N-representability conditions beyond T1 and T2: 9 electrons in 7 orbitals of SiC⁻ at 2.70 Å

SiC⁻, with its nuclei 2.70 Å apart along z. We keep 9 electrons in 7 atom-centred combinations of ROHF/cc-pVDZ orbitals of the doublet, and freeze the other 12. They are 1 = s(C), 2 = s(Si), 3 = px(Si), 4 = px(C), 5 = py(Si), 6 = py(C), 7 = pz(C).

H = Σ h_pq E_pq + ½ Σ (pq|rs)(E_pq E_rs − δ_qr E_ps), where E_pq = a_p†a_q + b_p†b_q, and a and b annihilate up and down electrons. Our bounds are for this finite model, defined by these rounded integrals, with h_pq = h_qp, (pq|rs) = (qp|rs) = (rs|pq) and all others zero. Repulsion integrals under 2 were replaced by their mean field. All energies are in millihartree.
h11 = −3045, h22 = −2309, h33 = −1961, h44 = −2653, h55 = −1961, h66 = −2653, h77 = −2692, h12 = −30, h17 = 125, h27 = 87, h34 = 46, h56 = 46
(11|11) = 562, (11|22) = 182, (11|33) = 189, (11|44) = 540, (11|55) = 189, (11|66) = 540, (11|77) = 517, (22|22) = 409, (22|33) = 351, (22|44) = 179, (22|55) = 351, (22|66) = 179, (22|77) = 202, (33|33) = 341, (33|44) = 188, (33|55) = 303, (33|66) = 185, (33|77) = 204, (44|44) = 560, (44|55) = 185, (44|66) = 503, (44|77) = 481, (55|55) = 341, (55|66) = 188, (55|77) = 204, (66|66) = 560, (66|77) = 481, (77|77) = 514
(14|14) = 110, (16|16) = 110, (17|17) = 107, (23|23) = 74, (25|25) = 74, (27|27) = 7, (34|34) = 3, (35|35) = 19, (37|37) = 3, (46|46) = 28, (47|47) = 26, (56|56) = 3, (57|57) = 3, (67|67) = 26
(11|12) = 3, (11|17) = 11, (11|27) = −6, (11|34) = −17, (11|56) = −17, (22|12) = −4, (22|17) = −34, (22|34) = −10, (22|56) = −10, (33|12) = −2, (33|17) = −31, (33|27) = −4, (33|34) = −7, (33|56) = −6, (44|12) = 2, (44|17) = 8, (44|27) = −5, (44|34) = −17, (44|56) = −15, (55|12) = −2, (55|17) = −31, (55|27) = −4, (55|34) = −6, (55|56) = −7, (66|12) = 2, (66|17) = 8, (66|27) = −5, (66|34) = −15, (66|56) = −17, (77|12) = 5, (77|17) = 7, (77|27) = −8, (77|34) = −14, (77|56) = −14
(12|27) = −3, (13|14) = −4, (13|47) = −2, (14|23) = 9, (14|37) = −6, (14|47) = 2, (15|16) = −4, (15|67) = −2, (16|25) = 9, (16|57) = −6, (16|67) = 2, (17|27) = 7, (17|34) = −4, (17|56) = −4, (23|24) = −4, (23|37) = −2, (23|47) = −4, (25|26) = −4, (25|57) = −2, (25|67) = −4, (27|34) = −2, (27|56) = −2, (34|56) = 2, (35|46) = 2

We want a narrow window on the energy E of the lowest doublet. What should we reach for if even the three-index conditions T1 and T2 aren't enough? The variational 2-RDM (two-electron reduced density matrix) lower bound, or bootstrap, is a semidefinite program. Its unknowns are the one- and two-body moments (expectation values), and it minimizes ⟨H⟩ under conditions that the true state meets. The moments that it finds, the minimizer, need not be those of any state. They can be taken real, and averaged over spin rotations and the changes of orbitals' signs that leave H unchanged. For an open shell, averaging over rotations makes the program smaller but the bound weaker. We start with the sum rules ⟨N⟩ = 9, ⟨E_pq N⟩ = 9⟨E_pq⟩ and ⟨S²⟩ = ¾, and with ⟨O†O⟩ ≥ 0 for every O that removes two electrons (the P condition), adds two (Q) or moves one (G). Once we have added the three-index conditions, we set a target for the gap. At each step we try several further conditions, and keep the cheapest that meets the target, or else the cheapest that gains at least three quarters as much as the best.

For orbital 1, say, n1 = E11, m1 = 2 − n1, q1 = n1 − 1, S1 is its spin, and z1 and s1 project on zero and single occupation. A configuration lists the number of electrons in each orbital. The upper bound comes from a trial state, here the lowest doublet eigenvector, at −12177.608. Its main configurations, with their weights rounded down, are 2211111 64.2%, 2211201 13.4%, 2220111 13.4%, 2202201 1.9%, 2220021 1.9%, 2202111 1.2%. Numbers are computed in floating point unless they are called proved. Proved bounds are rounded outwards. Unproved energies and gains can be off by 1 in their last digit, as we round them so that they add up. Working uses the printed numbers, an expectation value given without working uses the unrounded moments, and a 0 may be a small number rounded.

P, Q and G give −12201.073, which leaves a gap of 23.465. We show a few of the moments, rounded, in units of 10⁻³. We mostly pick ones that differ a lot from the trial state's, or that a test below depends on.
moment | meaning | trial state | minimizer
q3 | excess electrons in px(Si) | 131 | 171
z1 | s(C) empty | 6 | 15
q3q5 | excess electrons in px(Si) times excess electrons in py(Si) | −37 | −91
S1·S7 | spin correlation of s(C) and pz(C) | 0 | 6
S3·S5 | spin correlation of px(Si) and py(Si) | 140 | 114
E41² | a pair from s(C) to px(C) | −43 | −73
E61² | a pair from s(C) to py(C) | −43 | −73
Against the trial state, the minimizer changes the terms of H that move no electrons by −20.19. Among the others, it saves most on moving a pair from s(C) to px(C) (−3.40), then a pair from s(C) to py(C) (−3.40).

Erdahl's T1 condition is ⟨O†O + OO†⟩ ≥ 0 for any sum O of products of three annihilators. The three-body terms cancel. T2 is like T1, but for products of a creator followed by two annihilators. The negative eigenvalues of the whole T1 matrix, over spin orbitals, add up to −467 in those units, with most weight on products of the orbitals 347 (13%), 567 (13%), 367 (7%) and 457 (7%). Those of T2 add up to −2498, led by 3†34 (3%), 5†56 (3%), 4†47 (3%) and 6†67 (3%).

To find the numbered tests, we scan thousands of simple inequalities at the minimizer, and pick a few that it breaks, favouring short ones with a large estimated gain.

(1) The spin of pz(C) can couple to s(C) only while that holds one electron, and S1·S7 is −¾ in a singlet and ¼ in a triplet. So S1·S7 ≤ ¼ s1.
⟨¼ s1 − S1·S7⟩ = ¼(3) − 6 = −5.25, which is impossible. The trial state gives 1.4.

(2) X = q3 + q5, the electrons in px(Si) and py(Si) less 2, takes integer values, so X² ≥ X.
⟨X⟩ = ⟨q3 + q5⟩ = 171 + 171 = 342
⟨X²⟩ = ⟨2 − s3 − s5 + 2 q3q5⟩ = 2000 − 775 − 775 + 2(−91) = 268
⟨½X(X − 1)⟩ = ½(268) − ½(342) = −37, which is impossible. The trial state gives 29.4.

T2′ extends T2 by letting each of its two squares add its own single annihilators, on any of the same orbitals, to O.
Adding all of T1, which costs 6958, leaves 19.123. Adding all of T2′ as well, which costs 74781, leaves 10.452.

Step 1. Together they give −12188.060, which leaves a gap of 10.452. We set a target of 1. The unit is now 10⁻⁴.
moment | meaning | trial state | minimizer
q3 | excess electrons in px(Si) | 1308 | 1598
q3q5 | excess electrons in px(Si) times excess electrons in py(Si) | −366 | −824
S3·S6 | spin correlation of px(Si) and py(C) | −1928 | −1600
S4·S5 | spin correlation of px(C) and py(Si) | −1928 | −1600
E41² | a pair from s(C) to px(C) | −425 | −518
Against the trial state, the minimizer changes the terms of H that move no electrons by −17.02. Among the others, it saves most on moving a pair from s(C) to px(C) (−1.03), then a pair from s(C) to py(C) (−1.03).

(3) X = q3 + q5, the electrons in px(Si) and py(Si) less 2, takes integer values, so X² ≥ X.
⟨X⟩ = ⟨q3 + q5⟩ = 1598 + 1598 = 3196
⟨X²⟩ = ⟨2 − s3 − s5 + 2 q3q5⟩ = 20000 − 7832 − 7832 + 2(−824) = 2688
⟨½X(X − 1)⟩ = ½(2688) − ½(3196) = −254, which is impossible. The trial state gives 294.

We can ask that a few orbitals have a positive reduced density matrix, with only the electron numbers and spins that the other orbitals can complete. Its higher moments are new unknowns, shared with any other condition on those orbitals. Three-positivity is ⟨O†O⟩ ≥ 0 for every O with terms of degree one and three, with the three-body moments as new unknowns.
A condition's cost is its number of Lagrange multipliers: one for an equation or inequality, and r(r + 1)/2 for each spin block with r rows, which makes 3724 for P, Q and G. Its least eigenvalue is that of its matrix at the current minimizer, in the moments' units, with a row for each distinct product of operators. Its gain is the rise in the bound when we add it and solve again. A density matrix has a row for each allowed state. Higher moments are chosen to make the least eigenvalue as large as possible, even where kept conditions share them.
To search for good orbitals for a type and size of condition, we find its least eigenvalue on up to 20 sets, and try those where it is lowest. Other candidates may just take the orbitals of a numbered test.
condition | cost | least eigenvalue | gain
(3) for every choice of orbitals | 21 | – | 1.136
density matrix of {4,5,6} | 104 | −11 | 1.468
density matrix of {1,3,4,5} | 847 | −5.6 | 4.433
density matrix of {1,3,5,6} | 847 | −5.6 | 4.433
density matrix of {2,3,5,6} | 847 | −5.6 | 4.867
three-positivity on {3,4,5,6} | 5732 | −61 | 5.091
three-positivity on {1,3,5,6,7} | 21330 | −32 | 2.144
three-positivity on {3,4,5,6,7} | 21330 | −72 | 5.469
We keep the density matrix of {2,3,5,6}, and the gap falls to 5.585.

Step 2.
moment | meaning | trial state | minimizer
q5 | excess electrons in py(Si) | 1308 | 1595
q6 | excess electrons in py(C) | −1235 | −1500
S4·S5 | spin correlation of px(C) and py(Si) | −1928 | −1744
E43 | an electron from px(Si) to px(C) | 6184 | 6386
E61² | a pair from s(C) to py(C) | −425 | −514

The Brillouin conditions are ⟨[H, E_pq]⟩ = 0, which holds in any eigenstate.
condition | cost | least eigenvalue | gain
Brillouin conditions | 21 | – | 0.419
density matrix of {3,4,6} | 104 | −3.2 | 0.407
density matrix of {1,3,4,5} | 847 | −1.7 | 2.688
density matrix of {3,4,5,6} | 847 | −2.5 | 3.322
density matrix of {3,4,5,7} | 847 | −1.6 | 2.791
three-positivity on {3,4,5,6} | 5732 | −32 | 3.001
three-positivity on {1,3,4,5,6} | 21330 | −34 | 3.040
three-positivity on {2,3,4,5,6} | 21330 | −32 | 3.432
three-positivity on {3,4,5,6,7} | 21330 | −37 | 3.065
We keep the density matrix of {3,4,5,6}, and the gap falls to 2.263.

Step 3.
moment | meaning | trial state | minimizer
m2 | holes in s(Si) | 123 | 187
q7 | excess electrons in pz(C) | 153 | 233
s7 | pz(C) singly occupied | 9843 | 9749
E43 | an electron from px(Si) to px(C) | 6184 | 6262
E72 | an electron from s(Si) to pz(C) | −921 | −1079

condition | cost | least eigenvalue | gain
density matrix of {1,2,7} | 104 | −0.03 | 0.001
density matrix of {2,3,4,7} | 847 | −0.05 | 0.017
density matrix of {2,5,6,7} | 847 | −0.12 | 0.075
density matrix of {3,5,6,7} | 847 | −0.23 | 0.038
three-positivity on {1,2,6,7} | 5732 | −0.20 | 0.002
three-positivity on {1,2,3,4,7} | 21330 | −2.9 | 0.112
three-positivity on {1,2,5,6,7} | 21330 | −2.6 | 0.173
three-positivity on {2,3,4,5,6} | 21330 | −0.78 | 0.273
The last addition has cut the gain of three-positivity on {2,3,4,5,6} from 3.432 to 0.273. We keep three-positivity on {2,3,4,5,6}, and the gap falls to 1.990.

Step 4.
moment | meaning | trial state | minimizer
m2 | holes in s(Si) | 123 | 164
q7 | excess electrons in pz(C) | 153 | 224
s7 | pz(C) singly occupied | 9843 | 9758
E71 | an electron from s(C) to pz(C) | −490 | −483
E72 | an electron from s(Si) to pz(C) | −921 | −1033
Against the trial state, the minimizer changes the terms of H that move no electrons by +1.42. Among the others, it saves most on moving an electron from s(Si) to pz(C) (−1.17), then an electron from s(C) to pz(C) (−0.74).

condition | cost | least eigenvalue | gain
density matrix of {1,4,6} | 104 | 0.01 | 0.000
density matrix of {1,4,6,7} | 847 | −0.05 | 0.033
density matrix of {2,3,4,7} | 847 | −0.05 | 0.035
density matrix of {3,5,6,7} | 847 | −0.11 | 0.032
three-positivity on {1,2,4,7} | 5732 | −0.16 | 0.001
three-positivity on {1,2,5,6,7} | 21330 | −2.8 | 0.140
three-positivity on {2,3,5,6,7} | 21330 | −1.5 | 0.431
We keep three-positivity on {2,3,5,6,7}, and the gap falls to 1.559.

We stop here, at our limit of four steps.

These four additions cost 44354, and fall short of the target. Leaving out each addition in turn would lose 0.598, 0.187, 0.069 and 0.431. With our additions but without T2′, the gap would be 7.444.

For the member of the multiplet with Sz = S, which S₊ annihilates, instead of the average over rotations, P, Q and G alone would cost 10675 and leave an energy gap of 18.977.

For the conditions that we kept, the Lagrange multipliers write H as a constant plus terms with nonnegative expectation values (a sum-of-squares certificate, too long to print). Rounding them and the trial state, checking in exact arithmetic and rounding the result outwards proves −12179.167 ≤ E ≤ −12177.607.
Evaluating the certificate in the trial state shows where the remaining gap is, rounded so as to add up: 0.033 in Q, 0.821 in all of T2′, 0.194 in the density matrix of {2,3,5,6}, 0.157 in the density matrix of {3,4,5,6}, 0.231 in three-positivity on {2,3,4,5,6} and 0.123 in three-positivity on {2,3,5,6,7}. The other conditions have under 0.001 each.